Classical spins with off-diagonal and Dzyaloshinskii–Moriya terms on the lattice of corner-sharing octahedra, with J₁, Γ₁ and D₁

The infinite lattice of corner-sharing octahedra consists of the integer points (x, y, z) with exactly one odd coordinate, with metric R² = x² + y² + z². Each site has a classical unit vector S in three dimensions, and each pair of class 1 has the energy J₁ S·S′ − Γ₁ n_αn_β(S_αS′_β + S_βS′_α) + D₁ n·(S×S′). For the separation (x, y, z) from S to S′, n is the shortest integer vector along it, and α, β are the axes on which n is not zero.

class | R² | example | pairs per site
1 | 2 | (1,0,0) to (0,1,0) | 4

Bound the ground-state energy per site, E₀, for (J₁, Γ₁, D₁) = (5, −2, 3), (1, −4, 4), (6, 5, 3) and (−4, −2, 3).

Decimal bounds, including those on singular values, are rounded outwards (lower ones down, upper ones up). Gaps come from the printed bounds.

The Luttinger–Tisza method relaxes |S| = 1 on every site to ⟨|S|²⟩ = 1 on average. The energy is then a quadratic form in Fourier modes, so E₀ ≥ min λ(k), where λ is the lowest eigenvalue of Λ = ½ Σ M e^(ik·r), summed over the separations r from one sublattice to another, with M the matrix of a bond S·MS′. Here k·r = ux + vy + wz, and the sublattices are those of (0,0,1), (0,1,0) and (1,0,0). The nonzero upper entries are
Λ(1x,2x) = Λ(1y,2y) = Λ(1z,2z) = 2J₁ cos v cos w
Λ(1x,2y) = 2D₁ i cos v sin w
Λ(1x,2z) = −2D₁ i sin v cos w
Λ(1x,3x) = Λ(1y,3y) = Λ(1z,3z) = 2J₁ cos u cos w
Λ(1x,3y) = 2D₁ i cos u sin w
Λ(1x,3z) = Λ(1z,3x) = 2Γ₁ sin u sin w
Λ(1y,2x) = −2D₁ i cos v sin w
Λ(1y,2z) = Λ(1z,2y) = 2Γ₁ sin v sin w
Λ(1y,3x) = −2D₁ i cos u sin w
Λ(1y,3z) = 2D₁ i sin u cos w
Λ(1z,2x) = 2D₁ i sin v cos w
Λ(1z,3y) = −2D₁ i sin u cos w
Λ(2x,3x) = Λ(2y,3y) = Λ(2z,3z) = 2J₁ cos u cos v
Λ(2x,3y) = Λ(2y,3x) = 2Γ₁ sin u sin v
Λ(2x,3z) = −2D₁ i cos u sin v
Λ(2y,3z) = 2D₁ i sin u cos v
Λ(2z,3x) = 2D₁ i cos u sin v
Λ(2z,3y) = −2D₁ i sin u cos v

Symmetric points of the zone, with some exact eigenvalues, are:
k₁ = (0°, 0°, 0°): −2J₁ (×6), 4J₁ (×3)
k₂ = (90°, 0°, 0°): −2J₁ (×3), 0, 2J₁, and four more
k₃ = (90°, 90°, 0°): −2D₁ (×2), −2Γ₁, 2Γ₁ (×2), 2D₁ (×2), and two more
k₄ = (90°, 90°, 90°): −2Γ₁ (×5), 2Γ₁ (×3), 4Γ₁

For (5, −2, 3), the largest singular value of M is 7 in class 1, so term by term E₀ ≥ −4·7 = −28.
In floating point, λ = −10, −10, −6.7178, −8 at the symmetric points. The least found is −13.0215, at k = (28.3°, 28.3°, 28.3°). A grid of N steps along each reciprocal period misses at most B(2π/N)²/8, where B sums bounds on Λ's second derivatives in those phases. With B = 63/2, the grids N = 8, 64, 8192 (refined only where needed, in interval arithmetic) have the least λ = −12.8842, −13.0214, −13.0215, and so prove E₀ ≥ −15.4, −13.060, −13.0216, in 8 s. The eigenvector there is elliptical, with axis ratio 0.76 on the first sublattice.
Noncoplanar spins, optimized in the 12-site cell with periods (2,0,0), (0,2,2), (0,4,−4) (directions not listed), have energies per site, coupling by coupling, of (−6.2426, −2/3, −4.9939) and E ≤ −11.9031. So −13.0216 ≤ E₀ ≤ −11.9031. Relative to the size of the upper bound, the gaps were 135% (terms) and 9.4% (Luttinger–Tisza).

For (1, −4, 4), the largest singular value of M is at most 7.745 in class 1, so term by term E₀ ≥ −4·7.745 ≥ −30.98.
Here λ = −2, −10.3578, −8, −16 at the symmetric points. The least found is −16, at k₄. With B = 27, the grids N = 8, 64, 8192 each have the least λ = −16, and so prove E₀ ≥ −18.1, −16.033, −16.0001, in 0.8 s.
Noncoplanar spins with periods (2,2,0), (2,0,2), (0,2,2), pointing along [1,0,0] at (1,0,0); [0,1,0] at (0,1,0); [0,0,1] at (0,0,1); [−1,0,0] at (3,0,0); [0,−1,0] at (2,1,0); [0,0,−1] at (2,0,1), have energies (0, −16, 0) and E = −16. So −16.0001 ≤ E₀ ≤ −16. The gaps were 94% (terms) and 0.00063% (Luttinger–Tisza, all from the grid and rounding).

For (6, 5, 3), the largest singular value of M is 12 in class 1, so term by term E₀ ≥ −4·12 = −48.
Here λ = −12, −12, −14.8489, −10 at the symmetric points. The least found is −14.8897, at k = (66.7°, 66.7°, 0°). With B = 42, the grids N = 8, 64 each have the least λ = −14.8896, and so prove E₀ ≥ −18.2, −14.941, in 7 s. The eigenvector there is elliptical, with axis ratio 0.60 on the first sublattice.
Noncoplanar spins, optimized in the 12-site cell with periods (2,2,2), (2,−2,2), (−2,2,2) (directions not listed), have energies (0, −7.53986, −7.30900) and E ≤ −14.8488. So −14.941 ≤ E₀ ≤ −14.8488. The gaps were 223% (terms) and 0.62% (Luttinger–Tisza, mostly from the grid).

For (−4, −2, 3), the largest singular value of M is at most 7.5575 in class 1, so term by term E₀ ≥ −4·7.5575 ≥ −30.23.
Here λ = −16, −13.3808, −6.7178, −8 at the symmetric points. The least found is −18.6969, at k = (36.9°, 0°, 0°). With B = 57/2, the grids N = 8, 64, 8192 have the least λ = −18.5602, −18.6967, −18.6969, and so prove E₀ ≥ −20.8, −18.732, −18.6970, in 7 s. The eigenvector there would need |S|² = (0.954, 0.954, 1.092) on the sublattices.
Coplanar spins at azimuth k·r + φ on the site at r (one φ for each sublattice), with k = (0°, 0°, −36.9°), φ = (0°, 0°, 0°), all at polar angle 90° (as whenever none is given), turning right-handedly about (0,0,1) and averaged over a common phase, have energies (−13.86330, 0, −4.80336) and E ≤ −18.6666. So −18.6970 ≤ E₀ ≤ −18.6666. The gaps were 62% (terms) and 0.16% (Luttinger–Tisza).